The anatomy of a DQG certificate for the H₁₀²⁺ chain at 1.6 Å, (8e, 10o)

The 10 protons lie in order on a line, with the spacing 1.6 Å. H is the Coulomb Hamiltonian of 8 electrons in the 10 natural orbitals of a ¹Ag CASSCF/cc-pVDZ solution. This finite model is defined by its integrals in double precision, and its lower bounds say nothing about the continuum.

Orbitals (D2h labels; main atomic weights):
1 (ag): σ; H5/H6 1s 30%, H4/H7 1s 28%, H3/H8 1s 24%
2 (b₁u): σ; H3/H8 1s 35%, H2/H9 1s 32%, H4/H7 1s 16%
3 (ag): σ; H5/H6 1s 33%, H2/H9 1s 31%, H1/H10 1s 21%
4 (b₁u): σ; H4/H7 1s 43%, H1/H10 1s 21%, H5/H6 1s 19%
5 (ag): mixed σ; H5/H6 1s 31%, H4/H7 1s 29%, H1/H10 1s 22%
6 (b₁u): mixed σ; H5/H6 1s 43%, H1/H10 1s 32%
7 (ag): σ*; H1/H10 1s 40%, H4/H7 1s 28%
8 (b₁u): σ*; H5/H6 1s 33%, H4/H7 1s 30%, H1/H10 1s 20%
9 (ag): σ*; H2/H9 1s 44%, H3/H8 1s 36%
10 (b₁u): σ*; H2/H9 1s 42%, H3/H8 1s 35%

The determinant Φ with occupations |2222000000⟩ lies at −4.0909 hartree. E is H's lowest singlet eigenvalue, in millihartree (mEh) from there, and −E will be called the correlation energy. Which spin and symmetry blocks of the D, Q and G conditions carry the lower bound, and which squares hold its slack?

Energy bounds are rounded outwards (lower ones down, upper ones up). The gaps and percentages that follow come from the printed numbers, except the channels' shares in Φ and Ψ, which are rounded to add up to 100%.

⟨H⟩ is linear in the one- and two-electron density matrices (the moments), so its minimum under conditions that every state obeys is a lower bound, here certified in interval arithmetic. The minimizing moments are called the optimum. With annihilators a, occupations n = a†a and their total N, ⟨B†B⟩ ≥ 0 for any linear combination B of monomials aa (D), a†a† (Q) or a†a (G). The moments are spin-invariant, and obey the sum rules ⟨X(N − 8)⟩ = ⟨XS_z⟩ = 0 for X = 1 or a†a. So the 8 electrons form 10 singlet and 18 triplet pairs, and the 12 holes 21 and 45. The singlet operators are P(p,q) = (a_p↑a_q↓ + a_q↑a_p↓)/√2, P(p,p) = a_p↑a_p↓ and C(p,q) = (a†_p↑a_q↑ + a†_p↓a_q↓)/√2, and the triplets are represented by R(p,q) = a_p↑a_q↑ and M(p,q) = a†_p↑a_q↓. Each condition thus splits into a singlet and a triplet channel, which are matrices with a row for each operator.

Full CI (6,980 ¹Ag functions) gives a state Ψ with the leading weights |2222000000⟩ 0.585, |2220200000⟩ 0.070, |2211110000⟩ 0.049, |1221100100⟩ 0.027, |2121101000⟩ 0.021, |2112011000⟩ 0.013 and occupations 1.836, 1.815, 1.758, 1.625, 0.393, 0.210, 0.147, 0.128, 0.045, 0.044. With such a weight, Φ may lie well above the Hartree–Fock determinant, which would make relative gaps look smaller. Another singlet lies only about 59 mEh higher, so an optimum may resemble a mixture of states more than Ψ. Ψ proves E ≤ −256.4 and is numerically exact, so a lower bound's gap to that is its own slack. DQG gives E ≥ −312.9 in 1.9 s, a gap of 56.5 mEh, or 22% of the correlation energy.

The multipliers found write H − L = Σ w B†B, with L the bound and w ≥ 0 in mEh, up to the sum rules and the spin average. So in Φ the squares add up to −L = 312.9 mEh. These are the largest, with the leading terms of each normalized B (all such details are uncertified).
block | terms of B that annihilate Φ | its other terms | w | ⟨B†B⟩ in Φ | product
G singlet Ag | 0.41 C(1,5) + 0.35 C(2,6) + 0.34 C(3,7) + … | 0.18 C(5,1) + 0.14 C(6,2) + 0.13 C(3,3) + 0.13 C(8,4) + 0.12 C(7,3) + … | 287 | 0.092 | 26.4
D singlet Ag | 0.44 P(8,8) − 0.38 P(6,8) + 0.35 P(5,7) + … | 0.18 P(4,4) + 0.16 P(1,3) − 0.13 P(2,4) + 0.13 P(1,1) + 0.08 P(3,3) + … | 262 | 0.099 | 25.9
G singlet Ag | 0.37 C(1,3) − 0.31 C(6,8) − 0.28 C(4,6) + … | −0.16 C(2,2) − 0.12 C(6,4) + 0.11 C(5,3) + 0.10 C(1,1) + 0.08 C(4,4) + … | 630 | 0.035 | 22.1
D singlet B₁u | 0.50 P(5,8) + 0.40 P(7,8) − 0.27 P(4,7) + … | 0.21 P(1,4) + 0.12 P(3,4) − 0.10 P(1,2) − 0.08 P(2,3) | 264 | 0.072 | 19.0
That is 30% of the sum.

In Ψ they add up to the gap, and the bound would be exact if every B annihilated Ψ. These are the largest there.
block | terms of B that annihilate Φ | its other terms | w | ⟨B†B⟩ in Ψ | product
G singlet Ag | 0.37 C(1,3) − 0.31 C(6,8) − 0.28 C(4,6) + … | −0.16 C(2,2) − 0.12 C(6,4) + 0.11 C(5,3) + 0.10 C(1,1) + 0.08 C(4,4) + … | 630 | 0.013 | 8.19
G singlet B₁u | 0.40 C(1,4) + 0.33 C(5,8) − 0.29 C(4,7) + … | 0.11 C(5,2) − 0.10 C(7,4) − 0.09 C(6,3) − 0.06 C(10,3) − 0.06 C(9,4) + … | 391 | 0.014 | 5.47
G singlet Ag | 0.41 C(1,5) + 0.35 C(2,6) + 0.34 C(3,7) + … | 0.18 C(5,1) + 0.14 C(6,2) + 0.13 C(3,3) + 0.13 C(8,4) + 0.12 C(7,3) + … | 287 | 0.013 | 3.73
G singlet B₁u | 0.35 C(9,10) + 0.34 C(10,9) − 0.33 C(1,2) + … | −0.09 C(5,4) + 0.05 C(5,2) − 0.04 C(6,3) − 0.04 C(7,4) − 0.03 C(8,3) + … | 972 | 0.0038 | 3.69
That is 37% of the sum.

Each channel's share of those two sums, over all its squares before rounding, and the bound without it:
channel | rows | in Φ | in Ψ | E ≥ without it | factor on the gap
D singlet | 55 | 40% | 13% | −396.3 | ×2.48
D triplet | 45 | < 1% | 10% | −318.8 | ×1.10
Q singlet | 55 | 15% | 12% | −324.0 | ×1.20
Q triplet | 45 | < 1% | < 1% | −312.9 | ×1.00
G singlet | 100 | 36% | 48% | −1620 | ×24.1
G triplet | 100 | 9% | 17% | −331.9 | ×1.34

Without the G singlet, the optimum violates G, for example on orbitals 1, 2, 3, 4 [σ]. Take B₁ = a†₃↓a₄↓, B₂ = a†₂↓a₁↓ and B₃ = a†₁↑a₂↑.
rounded mean of | Ψ | optimum
B₁†B₁ = (1−n₃↓)n₄↓ = n₄↓ − n₃↓n₄↓ | 0.097 | 0.208
B₂†B₂ = n₁↓(1−n₂↓) = n₁↓ − n₁↓n₂↓ | 0.085 | 0.182
B₃†B₃ = (1−n₁↑)n₂↑ = n₂↑ − n₁↑n₂↑ | 0.075 | 0.170
B₁†B₂ = a†₄↓a₃↓a†₂↓a₁↓ = a†₂↓a†₄↓a₃↓a₁↓ | 0.000 | 0.221
B₁†B₃ = a†₄↓a₃↓a†₁↑a₂↑ = a†₁↑a†₄↓a₃↓a₂↑ | −0.010 | 0.091
B₂†B₃ = a†₁↓a₂↓a†₁↑a₂↑ = a†₁↑a†₁↓a₂↓a₂↑ | 0.017 | −0.206
For B = B₁ − B₂ − B₃, the last column gives ⟨B†B⟩ = 0.208 + 0.182 + 0.170 − 2×0.221 − 2×0.091 − 2×0.206 = −0.476, against 0.311 in Ψ.

Without the D singlet, the optimum violates D, for example on orbitals 4 [σ], 5, 6 [mixed σ] and 7, 8 [σ*]. Take B₁ = a₅↓a₄↑, B₂ = a₆↑a₅↓ and B₃ = a₈↑a₇↓.
rounded mean of | Ψ | optimum
B₁†B₁ = n₄↑n₅↓ | 0.056 | 0.132
B₂†B₂ = n₅↓n₆↑ | 0.047 | 0.055
B₃†B₃ = n₇↓n₈↑ | 0.015 | 0.016
B₁†B₂ = −n₅↓a†₄↑a₆↑ | 0.000 | −0.067
B₁†B₃ = a†₄↑a†₅↓a₈↑a₇↓ | −0.001 | −0.034
B₂†B₃ = a†₅↓a†₆↑a₈↑a₇↓ | −0.014 | −0.010
For B = B₁ + B₂ + 2B₃, the last column gives ⟨B†B⟩ = 0.132 + 0.055 + 4×0.016 − 2×0.067 − 4×0.034 − 4×0.010 = −0.059, against 0.103 in Ψ.

Without the G triplet, the optimum violates G, for example on orbitals 1, 2 [σ]. Take B₁ = a†₂↑a₁↓ and B₂ = a†₁↑a₂↓.
rounded mean of | Ψ | optimum
B₁†B₁ = n₁↓(1−n₂↑) = n₁↓ − n₁↓n₂↑ | 0.070 | 0.019
B₂†B₂ = (1−n₁↑)n₂↓ = n₂↓ − n₁↑n₂↓ | 0.059 | 0.008
B₁†B₂ = a†₁↓a₂↑a†₁↑a₂↓ = −a†₁↑a†₁↓a₂↓a₂↑ | −0.017 | −0.038
In the last column the cross term's size exceeds the Cauchy–Schwarz limit √(0.019×0.008) = 0.012. For B = B₁ + B₂, ⟨B†B⟩ = 0.019 + 0.008 − 2×0.038 = −0.049, against 0.095 in Ψ.

Without the Q singlet, the optimum violates Q, for example on orbitals 3, 4 [σ] and 5 [mixed σ]. Take B₁ = a†₅↑a†₅↓, B₂ = a†₄↑a†₄↓ and B₃ = a†₃↑a†₃↓.
rounded mean of | Ψ | optimum
B₁†B₁ = (1−n₅↑)(1−n₅↓) = 1 − n₅↑ − n₅↓ + n₅↑n₅↓ | 0.723 | 0.630
B₂†B₂ = (1−n₄↑)(1−n₄↓) = 1 − n₄↑ − n₄↓ + n₄↑n₄↓ | 0.108 | 0.189
B₃†B₃ = (1−n₃↑)(1−n₃↓) = 1 − n₃↑ − n₃↓ + n₃↑n₃↓ | 0.046 | 0.097
B₁†B₂ = a₅↓a₅↑a†₄↑a†₄↓ = a†₄↑a†₄↓a₅↓a₅↑ | −0.251 | −0.225
B₁†B₃ = a₅↓a₅↑a†₃↑a†₃↓ = a†₃↑a†₃↓a₅↓a₅↑ | −0.076 | −0.107
B₂†B₃ = a₄↓a₄↑a†₃↑a†₃↓ = a†₃↑a†₃↓a₄↓a₄↑ | 0.033 | −0.115
For B = B₁ + 2B₂ + 2B₃, the last column gives ⟨B†B⟩ = 0.630 + 4×0.189 + 4×0.097 − 4×0.225 − 4×0.107 − 8×0.115 = −0.474, against 0.295 in Ψ.

Without the D triplet, the optimum violates D, for example on orbitals 1, 2, 3 [σ] and 9, 10 [σ*]. Take B₁ = a₁₀↑a₁↑, B₂ = a₁₀↑a₃↑ and B₃ = a₉↑a₂↑.
rounded mean of | Ψ | optimum
B₁†B₁ = n₁↑n₁₀↑ | 0.0161 | 0.0166
B₂†B₂ = n₃↑n₁₀↑ | 0.0147 | 0.0155
B₃†B₃ = n₂↑n₉↑ | 0.0127 | 0.0122
B₁†B₂ = n₁₀↑a†₁↑a₃↑ | 0.0035 | 0.0082
B₁†B₃ = a†₁↑a†₁₀↑a₉↑a₂↑ | 0.0059 | 0.0092
B₂†B₃ = a†₃↑a†₁₀↑a₉↑a₂↑ | −0.0056 | −0.0121
For B = B₁ − B₂ − B₃, the last column gives ⟨B†B⟩ = 0.0166 + 0.0155 + 0.0122 − 2×0.0082 − 2×0.0092 − 2×0.0121 = −0.0147, against 0.0135 in Ψ.

Dropping a single symmetry block of G gives these lower bounds, and factors on the gap.
symmetry | rows | singlet | triplet
Ag | 50 | −920 (×11.7) | −322.2 (×1.16)
B₁u | 50 | −1514 (×22.3) | −326.0 (×1.23)